Three lower bounds compared for a linear-plus-quadratic potential in four dimensions

(a) A particle in four dimensions has H = −∇² + V with V = r²/2 + r/2 (ħ²/2m = 1). E₀ is its lowest energy. Bound E₀ by a solvable potential, by a factorization and by Temple's inequality.
(b) E₀ is its lowest energy with angular momentum ℓ = 2. The rest is as in (a).

Bounds are rounded outwards (lower ones down, upper ones up), and energy variances are rounded up. Gaps, percentages and ratios of misses come from the rounded numbers as printed.

(a) The ground state has no node, so work among radial states. Here ∇²ψ = ψ″ + 3ψ′/r, with weight r³.

The isotonic potential V₀ = 49r²/100 − 9/(25r²) has levels eₙ = (7/10)(4n + 18/5). Since
  r²(V − V₀ − 21/25) = r⁴/100 + r³/2 − 21r²/25 + 9/25 = (r − 1)²(r²/100 + 13r/25 + 2/75) + (49/300)(r − 10/7)² ≥ 0
min–max gives E₀ ≥ 63/25 + 21/25 = 84/25.

For real W(r), integrating ‖ψ′ + Wψ‖² by parts gives H = A†A + U, with A = d/dr + W and U = V + div W − W², where div W = W′ + 3W/r (it is enough to treat ψ that vanish near r = 0). As A†A ≥ 0, E₀ ≥ inf U, and a number lies under U if the difference can be written with no negative term. With W = br + a, U = (1/2 − b²)r² + (1/2 − 2ab)r + 4b − a² + 3a/r, and inf U is largest near a = 0.163 and b = 0.707. For W = 7r/10 + 1/6,
  div W = 14/5 + 1/(2r) and W² = 49r²/100 + 7r/30 + 1/36
  U = r²/100 + 4r/15 + 499/180 + 1/(2r)
  r(U − 88/25) = r³/100 + 4r²/15 − 673r/900 + 1/2 = (r − 4/3)²(r/100 + 479/2400) + (3/32)(r − 56/45)² ≥ 0
so E₀ ≥ 88/25 = 3.52.

Let E₁ be the next level in this sector. The isotonic potential V₀ = 49r²/100 − 9/(25r²) has levels eₙ = (7/10)(4n + 18/5). Since
  r²(V − V₀ − 3/4) = r⁴/100 + r³/2 − 3r²/4 + 9/25 = (r − 1)²(r²/100 + 13r/25 + 7/25) + r/25 + 2/25 ≥ 0
min–max gives E₁ ≥ 133/25 + 3/4 = 607/100 > 6. If E₁ ≥ ρ, then (H − E₀)(H − ρ) ≥ 0, so a state of mean energy η < ρ and variance σ² gives Temple's bounds η − σ²/(ρ − η) ≤ E₀ ≤ η.

For ψ = (1 + 4r)φ with φ = e^(−2r), (H − 4)ψ = (2r³ + 5r²/2 − 63r/2 + 32 − 6/r)φ. Averaging over the normalized φ², ⟨rⁿ⁺¹⟩/⟨rⁿ⟩ = (n + 4)/4, so ⟨1/r²⟩ = 8/3, ⟨1/r⟩ = 4/3, ⟨r⟩ = 1, ⟨r²⟩ = 5/4, ⟨r³⟩ = 15/8, ⟨r⁴⟩ = 105/32, ⟨r⁵⟩ = 105/16 and ⟨r⁶⟩ = 945/64. Then
  ‖ψ‖² = ⟨16r² + 8r + 1⟩ = 20 + 8 + 1 = 29
  (ψ, (H − 4)ψ) = ⟨8r⁴ + 12r³ − 247r²/2 + 193r/2 + 8 − 6/r⟩ = 105/4 + 45/2 − 1235/8 + 193/2 + 8 − 8 = −73/8
  ‖(H − 4)ψ‖² = ⟨4r⁶ + 10r⁵ − 479r⁴/4 − 59r³/2 + 4513r²/4 − 2046r + 1402 − 384/r + 36/r²⟩ = 945/16 + 525/8 − 50295/128 − 885/16 + 22565/16 − 2046 + 1402 − 512 + 96 = 3425/128
so η = 4 + (−73/8)/29 = 855/232 and σ² = (3425/128)/29 − (73/232)² < 0.824. Thus E₀ ≥ 855/232 − 0.824/(6 − 855/232) > 3.329.

So 3.520 ≤ E₀ ≤ 3.686, a gap of 4.6% of the zero-point energy. Numerically (uncertified) E₀ ≈ 3.5925. On the same scale the lower bounds 3.360, 3.520 and 3.329 miss it by 6.5%, 2.0% and 7.3%, and the upper by 2.6%. Here the factorization comes 0.2325/0.0725 ≈ 3.2 times closer than the solvable potential.

(b) Writing ψ = r²Yf(r), with Y a spherical harmonic, makes f a radial function in 8 dimensions, with ∇²f = f″ + 7f′/r and weight r⁷.

The isotonic potential V₀ = 49r²/100 − 56/(25r²) has levels eₙ = (7/10)(4n + 36/5). Since
  r²(V − V₀ − 799/500) = r⁴/100 + r³/2 − 799r²/500 + 56/25 = (r − 2)²(r²/100 + 27r/50 + 9/25) + (81/500)(r − 20/9)² ≥ 0
min–max gives E₀ ≥ 126/25 + 799/500 = 3319/500.

For real W(r), integrating ‖f′ + Wf‖² by parts gives H = A†A + U, with A = d/dr + W and U = V + div W − W², where div W = W′ + 7W/r (it is enough to treat f that vanish near r = 0). With W = br + a, U = (1/2 − b²)r² + (1/2 − 2ab)r + 8b − a² + 7a/r, and inf U is largest near a = 0.167 and b = 0.707. For W = 7r/10 + 7/40,
  div W = 28/5 + 49/(40r) and W² = 49r²/100 + 49r/200 + 49/1600
  U = r²/100 + 51r/200 + 8911/1600 + 49/(40r)
  r(U − 269/40) = r³/100 + 51r²/200 − 1849r/1600 + 49/40 = (r − 2)²(r/100 + 919/3200) + (1/128)(r − 3)² + 19/3200 ≥ 0
so E₀ ≥ 269/40 = 6.725.

The isotonic potential V₀ = 49r²/100 − 56/(25r²) has levels eₙ = (7/10)(4n + 36/5). Since
  r²(V − V₀ − 79/50) = r⁴/100 + r³/2 − 79r²/50 + 56/25 = (r − 2)²(r²/100 + 27r/50 + 27/50) + 2/25 ≥ 0
min–max gives E₁ ≥ 196/25 + 79/50 = 471/50 > 28/3.

For f = φ = r^(5/2) e^(−3r), (H + 9)f = (r²/2 + r/2 + 36/r − 85/(4r²))φ. Averaging over the normalized φ², ⟨rⁿ⁺¹⟩/⟨rⁿ⟩ = (n + 13)/6, so ⟨1/r⁴⟩ = 6/55, ⟨1/r³⟩ = 9/55, ⟨1/r²⟩ = 3/11, ⟨1/r⟩ = 1/2, ⟨r⟩ = 13/6, ⟨r²⟩ = 91/18, ⟨r³⟩ = 455/36 and ⟨r⁴⟩ = 910/27. Then
  (f, (H + 9)f) = ⟨r²/2 + r/2 + 36/r − 85/(4r²)⟩ = 91/36 + 13/12 + 18 − 255/44 = 6263/396
  ‖(H + 9)f‖² = ⟨r⁴/4 + r³/2 + r²/4 + 36r + 59/4 − 85/(4r) + 1296/r² − 1530/r³ + 7225/(16r⁴)⟩ = 455/54 + 455/72 + 91/72 + 78 + 59/4 − 85/8 + 3888/11 − 2754/11 + 4335/88 = 148789/594
so η = −9 + 6263/396 = 2699/396 and σ² = 148789/594 − (6263/396)² < 0.352. Thus E₀ ≥ 2699/396 − 0.352/(28/3 − 2699/396) > 6.675.

So 6.725 ≤ E₀ ≤ 6.816, a gap of 1.3% of the height above the bottom of the well. Numerically (uncertified) E₀ ≈ 6.7813. On the same scale the lower bounds 6.638, 6.725 and 6.675 miss it by 2.1%, 0.83% and 1.6%, and the upper by 0.51%. Here the factorization comes 0.1063/0.0563 ≈ 1.9 times closer than Temple's inequality.